Building Bazley's bound for ¹A′, ³A′ and ³A″ in BeH₂⁴⁺ (isosceles triangle with apex angle 90°, R = 2 bohr)

Two electrons move in the continuum around fixed nuclei: Be and H(2) are each a distance R from H(1), at an angle of 90°, where R = 2. In atomic units Ĥ = h₁ + h₂ + 1/r₁₂, with h = −∇²/2 − 4/r_Be − 1/r_H(1) − 1/r_H(2). Energies omit the nuclear repulsion, 1/2 + 4/2 + 4/2.828 ≈ 3.914. The point group is Cs, with Be at (0.75, 0, 0), H(1) at (−1.04, −0.89, 0) and H(2) at (−1.94, 0.89, 0). In each of the sectors ¹A′ (totally symmetric), ³A′ and ³A″ (transforming like z), the levels are E₀ ≤ E₁ ≤ …, with each multiplet counted once. Which configurations carry the lower bound on E₀?

Bounds are rounded outwards (lower ones down, upper ones up). Gaps and percentages come from the printed numbers.

The states of h below −0.85 are counted by the eigenvalues above 1 of its Birman–Schwinger kernel. Expanding that in 1950 Sturmians, with a bound on the rest, shows that eigenvalue number 30 is at most 0.99, so there are only 29: 19×a′ + 10×a″. Gaussian orbitals |i⟩ approximate those, and 11×a′ + 4×a″ more, marked °, allow for correlation. Bounds on their residuals prove h ≥ Σ eᵢ|i⟩⟨i| − 0.85(1 − P), where P projects on all 44. These are the main ones used below, with their radius about the centre of charge, their mean inverse distance from each kind of centre (which shows where they sit) and their e:

orbital | √⟨r²⟩ | ⟨1/r_Be⟩ | ⟨1/r_H(1)⟩ | ⟨1/r_H(2)⟩ | e
1a′ | 0.856 | 4.02 | 0.50 | 0.35 | −8.888
2a′ | 1.28 | 0.86 | 0.97 | 0.52 | −3.283
3a′ | 1.47 | 0.98 | 0.51 | 0.41 | −2.853
1a″ | 1.46 | 1.01 | 0.49 | 0.35 | −2.816
4a′ | 1.9 | 1.04 | 0.37 | 0.29 | −2.653
5a′ | 2.0 | 0.63 | 0.68 | 0.92 | −2.283
2a″ | 2.2 | 0.52 | 0.55 | 0.45 | −1.780
7a′ | 2.6 | 0.49 | 0.49 | 0.36 | −1.638
4a″ | 3.1 | 0.49 | 0.32 | 0.26 | −1.435
10a′ | 3.6 | 0.49 | 0.26 | 0.22 | −1.343
11a′ | 2.8 | 0.48 | 0.43 | 0.58 | −1.340
7a″ | 4.1 | 0.32 | 0.32 | 0.28 | −1.030
10a″ | 5.2 | 0.29 | 0.22 | 0.19 | −0.886
21a′° | 2.6 | 0.92 | 0.50 | 0.50 | −0.768
11a″° | 2.8 | 0.84 | 0.38 | 0.30 | −0.448
14a″° | 1.1 | 2.77 | 0.50 | 0.35 | 3.320
30a′° | 1.1 | 6.31 | 0.49 | 0.35 | 5.324

Without repulsion a configuration has its bare energy, the sum of its e. A state with an electron outside P is only known to lie above −8.888 − 0.85 = −9.738, a ceiling on every bound from these orbitals. Bazley's projection restores part of the repulsion: by Cauchy–Schwarz, 1/r₁₂ is at least the operator that is (Q r₁₂ Q)⁻¹ on a set Q of configurations and 0 elsewhere, so that replacement lowers every level. A bound is set either by an eigenvalue of the matrix inside Q or by something left outside. Q starts from the lowest configuration. Each later step adds the lowest one outside if that holds the bound down, and otherwise the one that gains most at that step. The first few give a certificate: with their bare energies D on a diagonal and a rounded matrix M ≥ Q r₁₂ Q, completing squares in D + M⁻¹ − x leaves as many negative ones as there are eigenvalues below x. That is done with the exact M⁻¹ and shown rounded, without terms under 0.0005, and rounding M and x can leave it a little below the table's row for the same configurations. The conclusions use each table's last row, and not these short certificates.

¹A′ has 30·31/2 (a′⊗a′) + 14·15/2 (a″⊗a″) = 570 configurations. From above, 128 correlated Gaussians give −15.3661, which leaves 2.4099 to recover from bare (1a′)².

added to Q | its bare energy | bound set by | E₀ ≥ | recovered
(1a′)² | −8.888 − 8.888 = −17.776 | Q's matrix | −15.942 | 76.1%
1a′ 30a′° | −8.888 + 5.324 = −3.564 | Q's matrix | −15.894 | 78.1%
1a′ 4a′ | −8.888 − 2.653 = −11.541 | Q's matrix | −15.850 | 79.9%
1a′ 21a′° | −8.888 − 0.768 = −9.656 | Q's matrix | −15.834 | 80.6%
1a′ 10a′ | −8.888 − 1.343 = −10.231 | Q's matrix | −15.809 | 81.6%
1a′ 2a′ | −8.888 − 3.283 = −12.171 | Q's matrix | −15.791 | 82.4%
1a′ 5a′ | −8.888 − 2.283 = −11.171 | Q's matrix | −15.774 | 83.1%
all 570 |  | Q's matrix | −15.582 | 91.0%

For the first three, with x = −15.855:

rows of M | rows of M⁻¹, to four decimals | diagonal of D + M⁻¹ − x
0.546  −0.099  −0.122 | 1.9382  0.3435  0.1989 | 0.0172
−0.099  0.624  −0.113 | 0.3435  1.6875  0.1681 | 13.9785
−0.122  −0.113  1.384 | 0.1989  0.1681  0.7538 | 5.0678

The quadratic form is about 13.979(v₂ + 0.025v₁ + 0.012v₃)² + 5.066(v₃ + 0.038v₁)² + 0.0013v₁². Outside Q nothing is below 1a′ 2a′ at −12.171, so E₀ ≥ −15.855, against the table's −15.850.

³A′ has 30·29/2 (a′⊗a′) + 14·13/2 (a″⊗a″) = 526 configurations. From above, 256 correlated Gaussians give −11.4525, which leaves 0.7185 to recover from bare 1a′ 2a′.

added to Q | its bare energy | bound set by | E₀ ≥ | recovered
1a′ 2a′ | −8.888 − 3.283 = −12.171 | 1a′ 3a′ | −11.741 | 59.8%
1a′ 3a′ | −8.888 − 2.853 = −11.741 | Q's matrix | −11.548 | 86.7%
1a′ 5a′ | −8.888 − 2.283 = −11.171 | 1a′ 4a′ | −11.541 | 87.7%
1a′ 4a′ | −8.888 − 2.653 = −11.541 | Q's matrix | −11.531 | 89.1%
1a′ 7a′ | −8.888 − 1.638 = −10.526 | Q's matrix | −11.527 | 89.6%
1a′ 11a′ | −8.888 − 1.340 = −10.228 | Q's matrix | −11.525 | 89.9%
2a′ 4a′ | −3.283 − 2.653 = −5.936 | Q's matrix | −11.523 | 90.2%
all 526 |  | Q's matrix | −11.493 | 94.4%

For the first three, with x = −11.532:

rows of M | rows of M⁻¹, to four decimals | diagonal of D + M⁻¹ − x
1.604  −0.026  −0.469 | 0.6618  −0.0034  0.1313 | 0.0228
−0.026  1.378  0.167 | −0.0034  0.7320  −0.0523 | 0.5230
−0.469  0.167  2.368 | 0.1313  −0.0523  0.4520 | 0.8130

The quadratic form is about 0.813(v₃ + 0.162v₁ − 0.064v₂)² + 0.520(v₂ + 0.010v₁)² + 0.0015v₁². Outside Q nothing is below 1a′ 4a′ at −11.541, so E₀ ≥ −11.541.

³A″ has 30·14 (a′⊗a″) = 420 configurations. From above, 256 correlated Gaussians give −10.8295, which leaves 0.8745 to recover from bare 1a′ 1a″.

added to Q | its bare energy | bound set by | E₀ ≥ | recovered
1a′ 1a″ | −8.888 − 2.816 = −11.704 | Q's matrix | −10.949 | 86.3%
1a′ 4a″ | −8.888 − 1.435 = −10.323 | Q's matrix | −10.935 | 87.9%
1a′ 11a″° | −8.888 − 0.448 = −9.336 | Q's matrix | −10.929 | 88.6%
1a′ 2a″ | −8.888 − 1.780 = −10.668 | Q's matrix | −10.922 | 89.4%
1a′ 10a″ | −8.888 − 0.886 = −9.774 | Q's matrix | −10.917 | 90.0%
1a′ 14a″° | −8.888 + 3.320 = −5.568 | Q's matrix | −10.912 | 90.6%
1a′ 7a″ | −8.888 − 1.030 = −9.918 | Q's matrix | −10.908 | 91.0%
all 420 |  | Q's matrix | −10.872 | 95.1%

For the first three, with x = −10.93:

rows of M | rows of M⁻¹, to four decimals | diagonal of D + M⁻¹ − x
1.325  −0.326  −0.153 | 0.7874  0.1018  0.0664 | 0.0134
−0.326  2.708  −0.285 | 0.1018  0.3874  0.0560 | 0.9944
−0.153  −0.285  2.250 | 0.0664  0.0560  0.4561 | 2.0501

The quadratic form is about 2.050(v₃ + 0.032v₁ + 0.027v₂)² + 0.993(v₂ + 0.101v₁)² + 0.0012v₁². Outside Q nothing is below 1a′ 2a″ at −10.668, so E₀ ≥ −10.93, against the table's −10.929.

Taking out of the full Q every configuration with an orbital of one symmetry lowers the bounds by:

orbitals | ¹A′ | ³A′ | ³A″
a′ | 2.194 (to bare (1a′)²) | 0.678 (to bare 1a′ 2a′) | 0.832 (to bare 1a′ 1a″)
a″ | 0.035 | 0.002 | 0.832 (to bare 1a′ 1a″)

The full bounds took 30 s. In the vector that attains each (uncertified), the slack comes from the projected repulsion and from replacing h by e. Those two parts reach from the unrounded bound up to that vector's own true energy, and so need not add up to the gap to the Gaussians' upper bound. That gap is also given relative to the ionization energy (the ion's ground energy, from a separate trial function, less this level's upper bound: −8.854 + 15.366 = 6.512 for ¹A′, −8.854 + 11.452 = 2.598 for ³A′, −8.854 + 10.829 = 1.975 for ³A″).

sector | leading weights | true − projected repulsion | ⟨h₁ + h₂⟩ − bare | gap
¹A′ | (1a′)² 0.988, 1a′ 4a′ 0.0037, 1a′ 2a′ 0.0025 | 2.2654 − 2.0982 = 0.1672 | 0.0658 | 0.2159 (3.3%)
³A′ | 1a′ 2a′ 0.947, 1a′ 5a′ 0.040, 1a′ 4a′ 0.0039 | 0.6237 − 0.6209 = 0.0028 | 0.0387 | 0.0405 (1.6%)
³A″ | 1a′ 1a″ 0.946, 1a′ 2a″ 0.028, 1a′ 4a″ 0.019 | 0.7665 − 0.7597 = 0.0068 | 0.0373 | 0.0425 (2.2%)